Cutting a C₂₂H₁₆ hydrocarbon with four hexagons into fragments: lower bounds in the Hubbard model

The molecule is C₂₂H₁₆, with the SMILES C=CC=Cc1cccc2cc3c(ccc4ccccc43)cc12. Its 22 carbons, numbered in that order, have one π orbital each, and the 25 bonds are 1–2–…–20, 21–22, 5–22, 9–22, 11–20, 12–21 and 15–20. The Hamiltonian is H = −Σ tᵢⱼhᵢⱼ + U Σ nᵢ↑nᵢ↓, where hᵢⱼ = Σσ (c†ᵢσ cⱼσ + h.c.) hops along a bond. The hopping tᵢⱼ is 1.1 on 1–2 and 3–4, 0.9 on 2–3 and 4–5, and 1 on the other bonds, with U = 2.

We bound E₀, the lowest energy of this finite lattice model with 22 π electrons, using interacting pieces of at most six atoms.

Bounds are rounded outwards (lower ones down, upper ones up), unless marked “about”. Gaps and percentages come from the printed numbers.

From above, the best determinant found, which breaks spin symmetry with |n↑ − n↓| up to 0.21, gives −19.235 and a matrix-product state of bond dimension 300 gives E₀ ≤ −20.727, with a hopping energy of −28.7. For a lower bound, put xᵢ = nᵢ − 1 and qᵢ = xᵢ²/2. Since Σxᵢ = 0, the on-site terms equal 2Σqᵢ. If H is cut into pieces, E₀ is at least the sum of their lowest eigenvalues, each taken over all electron numbers N and spins S (Anderson's bound).

Start with the bonds. Each term is shared equally among those of the 25 pieces that contain it. Like pieces share a row.

piece | how many | N, S | energy ≥
−1.1h₁₂ + 2q₁ + q₂ | 1 | 2, 0 | −1.5744
−0.9h₂₃ + q₂ + q₃ | 1 | 2, 0 | −1.3682
−1.1h₃₄ + q₃ + q₄ | 1 | 2, 0 | −1.7562
−0.9h₄₅ + q₄ + (2/3)q₅ | 1 | 2, 0 | −1.4310
−h₅₆ + (2/3)q₅ + q₆ | 10 | 2, 0 | −1.6263
−h₅,₂₂ + (2/3)(q₅ + q₂₂) | 5 | 2, 0 | −1.6943
−h₆₇ + q₆ + q₇ | 6 | 2, 0 | −1.5616

So E₀ ≥ −1.5744 − 1.3682 − 1.7562 − 1.4310 − 10×1.6263 − 5×1.6943 − 6×1.5616 = −40.2339. The pieces' ground states disagree: ⟨q₅⟩ is 0.194 in {4, 5} but 0.209 in {5, 22} (the trial state has 0.190). Moving a little of a term to the piece where it contributes the higher energy raises the sum.

The next table tunes the shares, then adds a free-electron piece that spans the whole graph (its minimum is −Σ|one-electron levels|), and then lets overlapping pieces trade terms Sᵢ·Sⱼ, xᵢxⱼ and longer hops that cancel in the sum. A piece that lies inside a larger one is dropped. A linking piece is a bond that those rings miss, with its neighbours if that makes at most six.

pieces | how many | atoms in each | equal | tuned | free piece | trades | gap/hopping energy | seconds
bonds | 25 | 2 | −40.24 | −40.20 | −27.33 | −27.33 | 23% | 1.4
stars (an atom and its neighbours) | 21 | 3–4 | −25.34 | −23.40 | −23.27 | −23.22 | 8.7% | 2.5
connected triples | 35 | 3 | −27.73 | −26.15 | −24.18 | −24.11 | 12% | 5.5
hexagons with linking pieces | 7 | 4–6 | −24.98 | −24.25 | −23.02 | −22.70 | 6.9% | 7.6
connected sets of four | 57 | 4 | −28.05 | −23.19 | −23.06 | −22.25 | 5.3% | 47
bonds with all their neighbours | 24 | 4–6 | −25.46 | −22.98 | −22.85 | −21.63 | 3.1% | 41

For the bonds with all their neighbours, the three steps remove 52%, 3% and 26% of the equal shares' gap. The connected sets of four end above the hexagons with linking pieces, although the latter have up to six atoms. Without the free piece, the tuned bonds do worse than simply dropping U, which gives about −30.23.

Here is a whole certificate on the hexagons with linking pieces, with the shares from the column “free piece” rounded. A piece's slack is its mean in the trial state less its bound.

piece | copies | N, S | energy ≥ | slack
−1.1h₁₂ − 0.7h₂₃ − 0.2h₃₄ + 2(q₁ + q₂) + 1.3q₃ − 0.4q₄ | 1 | 3, 1/2 or 5, 1/2 | −1.947 | 0.037
−0.1h₂₃ − 0.2h₃₄ + 0.4q₃ + 0.3q₄ | 1 | 3, 1/2 | −0.305 | 0.031
−0.5(h₃₄ + h₅,₂₂) − 0.7h₄₅ − 0.4h₅₆ + 0.3q₃ + 2.1q₄ + 2q₅ − 0.1q₆ + 0.7q₂₂ | 1 | 5, 1/2 | −1.675 | 0.275
−0.4h₅₆ − 0.9(h₆₇ + h₇₈) − 0.6h₈₉ − 0.1h₉,₂₂ + 2.1q₆ + 2(q₇ + q₈) + 1.1q₉ | 1 | 6, 0 | −2.390 | 0.212
−0.5(h₉,₁₀ + h₁₀,₁₁ + h₁₂,₂₁ + h₂₁,₂₂) − 0.3h₉,₂₂ − 0.2h₁₁,₁₂ + 0.9(q₉ + q₁₂) + 2(q₁₀ + q₂₁) + 1.6q₁₁ + 1.3q₂₂ | 1 | 6, 0 | −1.742 | 0.551
−0.2(h₁₁,₁₂ + h₁₅,₂₀) − 0.1h₁₁,₂₀ − 0.5(h₁₂,₁₃ + h₁₄,₁₅) − 0.8h₁₃,₁₄ + 0.4(q₁₁ + q₂₀) + 1.1q₁₂ + 2(q₁₃ + q₁₄) + q₁₅ | 1 | 6, 0 | −1.713 | 0.376
−0.5(h₁₅,₁₆ + h₁₉,₂₀) − 0.2h₁₅,₂₀ − (h₁₆,₁₇ + h₁₇,₁₈) − 0.9h₁₈,₁₉ + q₁₅ + 2(q₁₆ + q₁₇ + q₁₈ + q₁₉) + 1.6q₂₀ | 1 | 6, 0 | −3.340 | 0.253
−0.1(h₂₃ + h₆₇ + h₇₈ + h₁₈,₁₉) − 0.2(h₃₄ + h₄₅ + h₅₆ + h₁₃,₁₄) − 0.5(h₅,₂₂ + h₉,₁₀ + h₁₀,₁₁ + h₁₂,₁₃ + h₁₂,₂₁ + h₁₄,₁₅ + h₁₅,₁₆ + h₁₉,₂₀ + h₂₁,₂₂) − 0.4h₈₉ − 0.6(h₉,₂₂ + h₁₁,₁₂ + h₁₅,₂₀) − 0.9h₁₁,₂₀ | 1 | free | −9.974 | 0.623

So E₀ ≥ −1.947 − 0.305 − 1.675 − 2.390 − 1.742 − 1.713 − 3.340 − 9.974 = −23.086. The slacks add up to 2.358, which is this certificate's gap up to rounding, and 26% of that lies in the free piece. The best entry in the table of all the cuts gives −21.63 ≤ E₀ ≤ −20.727.